Moment bounds for a dimer of edge-sharing t₂g ions with eight electrons

The cluster has six orbitals and eight electrons, with model parameters in eV:
- ion A: orbitals xz, yz and xy at ε = 0, with xy raised by 0.3; U = 4, J = 0.8
- ion B: orbitals xz, yz and xy at ε = −2, with xy raised by 0.3; U = 4, J = 0.8
Each atom has Σ εᵢnᵢ + U Σ nᵢ↑nᵢ↓, plus Kanamori's (U − 5J/2)nᵢnⱼ − 2J Sᵢ·Sⱼ + J(c†ᵢ↑c†ᵢ↓cⱼ↓cⱼ↑ + h.c.) for each pair of its orbitals. The hopping −t Σσ (c†ᵢσ cⱼσ + h.c.) has t = 0.2 for A(xy)–B(xy); t = −0.2 for A(xz)–B(yz) and A(yz)–B(xz).

E(S) is this finite model's lowest energy with total spin S, measured from 19.4 eV, the rounded minimum without hopping. Do high-degree operators on single atoms or bilinears between atoms give the better lower bound?

Bounds are rounded outwards (lower ones down, upper ones up). Gaps and percentages come from the printed numbers, and those marked ≤ are rounded up.

Writing n(s) for n electrons with spin s, the interacting atoms have these lowest energies at and near their fillings:
- A: 2(0) at 3.2; 2(1) at 1.6; 3(1/2) at 7.446; 3(3/2) at 5.1; 4(0) at 15.370; 4(1) at 13.9
- B: 4(0) at 7.370; 4(1) at 5.9; 5(1/2) at 14.3; 6(0) at 24.6

Without hopping, a lowest state has 3(3/2) on A and 5(1/2) on B, at 5.1 + 14.3. With it, numerical eigenvectors give E(0) ≤ 0.3282, E(1) ≤ −0.11221 and E(2) ≤ −0.15057. For certified lower bounds we minimize ⟨H⟩ over symmetric moments that make ⟨X†Y⟩ positive semidefinite for X and Y in one list for the whole cluster, in a state annihilated by Σnᵢ − 8, by the total Sᶻ − S and S⁺, and by operators that lead to an impossible sector. The list always has 1, c, c† and the bilinears within each atom.

One route adds the bilinears between atoms, which gives the D, Q and G conditions. The other makes each interacting atom's density matrix positive, and adds the spin-½ parts of its cubic operators c†cc and quintic ones c†c†ccc, with adjoints, in which just one orbital, a hopping one, appears an odd number of times. For example, with A's orbitals numbered in order, the commutator of c₁↑ with that atom's energy is 4n₁↓c₁↑ + 1.6n₂↑c₁↑ + 2.4n₂↓c₁↑ − 0.8S⁻₂c₁↓ + 0.8c†₁↓c₂↓c₂↑ + 1.6n₃↑c₁↑ + 2.4n₃↓c₁↑ − 0.8S⁻₃c₁↓ + 0.8c†₁↓c₃↓c₃↑. Spin dressing adds Sᶻc↑ + S⁻c↓, with an ion's spin and another atom's hopping electron.

constraints | moments for each S | seconds | E(1) ≥ | E(2) ≥ | gap/|E(1)|
atomic density matrices | 176, 176 | 0.4 | −0.483 | −0.1657 | 330%
those + cubic | 368, 368 | 1.2 | −0.2054 | −0.15058 | 83%
those + cubic + quintic | 2368, 2368 | 133 | −0.1853 | −0.15058 | 65%
DQG | 156, 156 | 0.2 | −0.227 | −0.15058 | 102%
DQG + atomic density matrices | 232, 232 | 0.7 | −0.1207 | −0.15058 | 7.6%
both routes | 2380, 2380 | 147 | −0.11303 | −0.15058 | 0.73%
both + spin dressing | 2592, 2592 | 193 | −0.11286 | −0.15058 | 0.58%

For the triplet, which hopping takes down to −0.112 eV, DQG leaves 1.6 times the gap that the atomic route does. The trial states put the triplet 38.36 meV above the quintet, and the table proves at least 37.71 meV. These are some uncertified optimal moments for S = 1, each rounded on its own, where a hop is Σσ (c†c + h.c.).

mean of | first row | with cubic | DQG | last row | trial state, symmetrized
electrons in A(xz) | 1.170 | 1.128 | 1.188 | 1.060 | 1.059
electrons in A(xy) | 1.000 | 1.032 | 1.016 | 1.006 | 1.006
electrons in B(xz) | 1.761 | 1.810 | 1.722 | 1.938 | 1.940
electrons in B(xy) | 1.139 | 1.093 | 1.165 | 0.996 | 0.995
spin squared on A | 3.136 | 3.234 | 3.001 | 3.520 | 3.524
spin squared on B | 1.175 | 1.092 | 1.165 | 0.871 | 0.868
hop A(xz)–B(yz) | −0.891 | −0.737 | −0.280 | −0.379 | −0.375
hop A(xy)–B(xy) | 1.596 | 0.453 | 0.290 | 0.296 | 0.294
spin product of A and B | −1.155 | −1.163 | −1.083 | −1.195 | −1.196

Scaling every hopping changes the comparison as follows.

S | factor | E(S) ≤ | with cubic | gap | DQG | gap
1 | 0.25 | −0.0076 | −0.0134 | 76% | −0.149 | 1861%
1 | 0.5 | −0.0298 | −0.0533 | 79% | −0.164 | 450%
1 | 2 | −0.3910 | −0.669 | 71% | −0.4818 | 23%
1 | 4 | −1.2713 | −1.776 | 40% | −1.3364 | 5.1%
2 | 0.25 | −0.012167 | −0.012168 | ≤0.01% | −0.012168 | ≤0.01%
2 | 0.5 | −0.045406 | −0.045407 | ≤0.01% | −0.045408 | ≤0.01%
2 | 2 | −0.42509 | −0.42510 | ≤0.01% | −0.42510 | ≤0.01%
2 | 4 | −1.06023 | −1.0651 | 0.46% | −1.06024 | ≤0.01%